⁵¹Mn in the d3/2–f7/2 shell model with a surface delta force

⁵¹Mn is modelled as nine protons and ten neutrons outside an inert ³²S core, in the finite basis of the orbits 0d3/2 and 0f7/2 at ε = 0 and 2.9 MeV. They interact only through the surface delta force −4πA δ(Ω₁₂), with all radial integrals set to 1 and A = 0.4 MeV. Bound the ground-state energy E, the lowest of 1,362 levels.

Bounds are rounded outwards (lower ones down, upper ones up). Gaps come from the printed numbers.

Diagonal elements of the interaction V, in MeV:
d3/2–d3/2, J = 0…3: −0.80, −0.48, −0.16, −0.48
d3/2–f7/2, J = 2…5: −1.37, −0.46, −0.30, −0.58 (T = 0) and 0, −0.15, 0, −0.48 (T = 1)
f7/2–f7/2, J = 0…7: −1.60, −0.84, −0.38, −0.39, −0.19, −0.38, −0.09, −0.65
Between J = 0 pairs in d3/2, f7/2, V ≈ [−0.80, −1.13; −1.13, −1.60].

Average over all determinants of protons (d3/2)⁴ (f7/2)⁵, neutrons (d3/2)⁴ (f7/2)⁶. Pair counts times means of the unrounded V, isospin 0 then 1, are 10·(−0.4800) + 18·(−0.2667) for d3/2–d3/2, 22·(−0.6000) + 66·(−0.2000) for d3/2–f7/2 and 16.875·(−0.5333) + 38.125·(−0.2286) for f7/2–f7/2. With Σε = 31.9, this centroid gives E ≤ −21.81.

H is the sum over 171 pairs of V + (ε₁ + ε₂)/18, whose lowest eigenvalues, with their (J, T), are at least −2.196 (0⁺, 1), −1.211 (2⁻, 0), −1.051 (1⁺, 0), −0.554 (3⁺, 0) and −0.421 (5⁻, 0). So E ≥ 171·(−2.196) ≥ −375.52. By Sasaki's bound one pair state holds at most (19 − 1)/2 = 9 pairs, so filling the multiplets gives E ≥ 27·(−2.196) + 45·(−1.211) + 27·(−1.051) + 63·(−0.554) + 9·(−0.421) ≥ −180.86.

Minimizing ⟨H⟩ over two-body density matrices that obey necessary conditions gives a lower bound. Coupled to good angular momentum, the matrix has 24 entries, with ⟨T²⟩ ≥ 3/4. D, Q and G require ⟨O†O⟩ ≥ 0 for O = aa, a†a† and a†a, and T1 and T2 require ⟨O†O + OO†⟩ ≥ 0 for a†a†a† and a†a†a, in blocks labelled by the rank, parity and isospin of O. Where a row's optimum clearly violates a block not yet imposed, one is named.
conditions | blocks, largest size | E ≥ | gap | violated eigenvalue | time
D | 16, 2 | −375.39 | 10647% | G(1⁺, 0): −16 | 10 ms
DQ | 32, 2 | −39.21 | 429% | G(1⁺, 0): −0.80 | 20 ms
DG | 40, 2 | −27.65 | 78% | Q(5⁺, 0): −0.18 | 20 ms
DQG | 56, 2 | −26.95 | 56% | T2(9/2⁻, 1/2): −0.078 | 30 ms
+T1 | 89, 7 | −26.95 | 56% | T2(9/2⁻, 1/2): −0.078 | 50 ms
+T2 | 128, 20 | −26.19 | 33% | – | 0.2 s
From above, Hartree–Fock (0.1 s) gives −23.53 and diagonalization in the better parity sector (678 states, 0.1 s) gives −25.10. So −26.19 ≤ E ≤ −25.10 MeV, with the lower bound from the +T2 row, whose own certificate isn't printed. Gaps to that upper bound are shares of 3.29 MeV, the trial state's gain below the centroid.

In the trial state, the DQG certificate's squares make up its gap of 1.85 MeV (G 83%, Q 17%). Of its 24 G blocks, these matter most. Listed, from unrounded values, are the lowest eigenvalue at the DQ optimum, the MeV lost if the block is dropped, its squares' value in the trial state, and the main transitions in its leading square.
block | eigenvalue | loss | value | transitions
(1⁺, 0) | −0.80 | 0.81 | 0.24 | 100% d3/2→d3/2
(3⁺, 0) | −0.80 | 0.57 | 0.29 | 61% f7/2→f7/2, 39% d3/2→d3/2
(5⁺, 0) | −0.80 | 0.55 | 0.26 | 100% f7/2→f7/2
(5⁻, 0) | −0.45 | 0.21 | 0.12 | 86% f7/2→d3/2, 14% d3/2→f7/2
(1⁺, 1) | −0.09 | 0.094 | 0.50 | 60% f7/2→f7/2, 40% d3/2→d3/2
(7⁺, 0) | −0.80 | 0.071 | 0.11 | 100% f7/2→f7/2

The orbits' occupations (uncertified), and the number of pairs in the fullest J = 0 isotriplet, with I the total spin:
optimum | d3/2 | f7/2 | pairs | ⟨I²⟩
DQ | 7.26 | 11.74 | 11.57 | −209.7
DQG | 7.73 | 11.27 | 3.94 | 0.0
+T1 | 7.73 | 11.27 | 3.94 | 0.0
+T2 | 7.81 | 11.19 | 3.75 | 0.4
Hartree–Fock | 8.00 | 11.00 | 3.00 | 22.2
diagonalization | 7.87 | 11.13 | 3.31 | 15.8
The +T2 optimum is still no state, as an odd number of nucleons has ⟨I²⟩ ≥ 3/4.

Neighbouring nuclei, with the same H, have these two lower bounds and upper bound:
nucleus | DQG | +T2, proton number fixed exactly | E ≤
⁴⁹Mn | −23.13 | −21.86 | −20.82
⁵⁰Mn | −25.25 | −24.20 | −23.31
⁵¹Mn | −26.95 | −26.10 | −25.10
⁵²Mn | −28.41 | −27.43 | −26.32
For ⁵¹Mn itself, fixing the proton number sharpens the result to E ≥ −26.10 MeV. Removing a neutron from ⁵¹Mn changes E by 0.90 to 2.79 MeV. E(⁵⁰Mn) + E(⁵²Mn) − 2E(⁵¹Mn) is between −1.43 and 2.57, which leaves its sign open.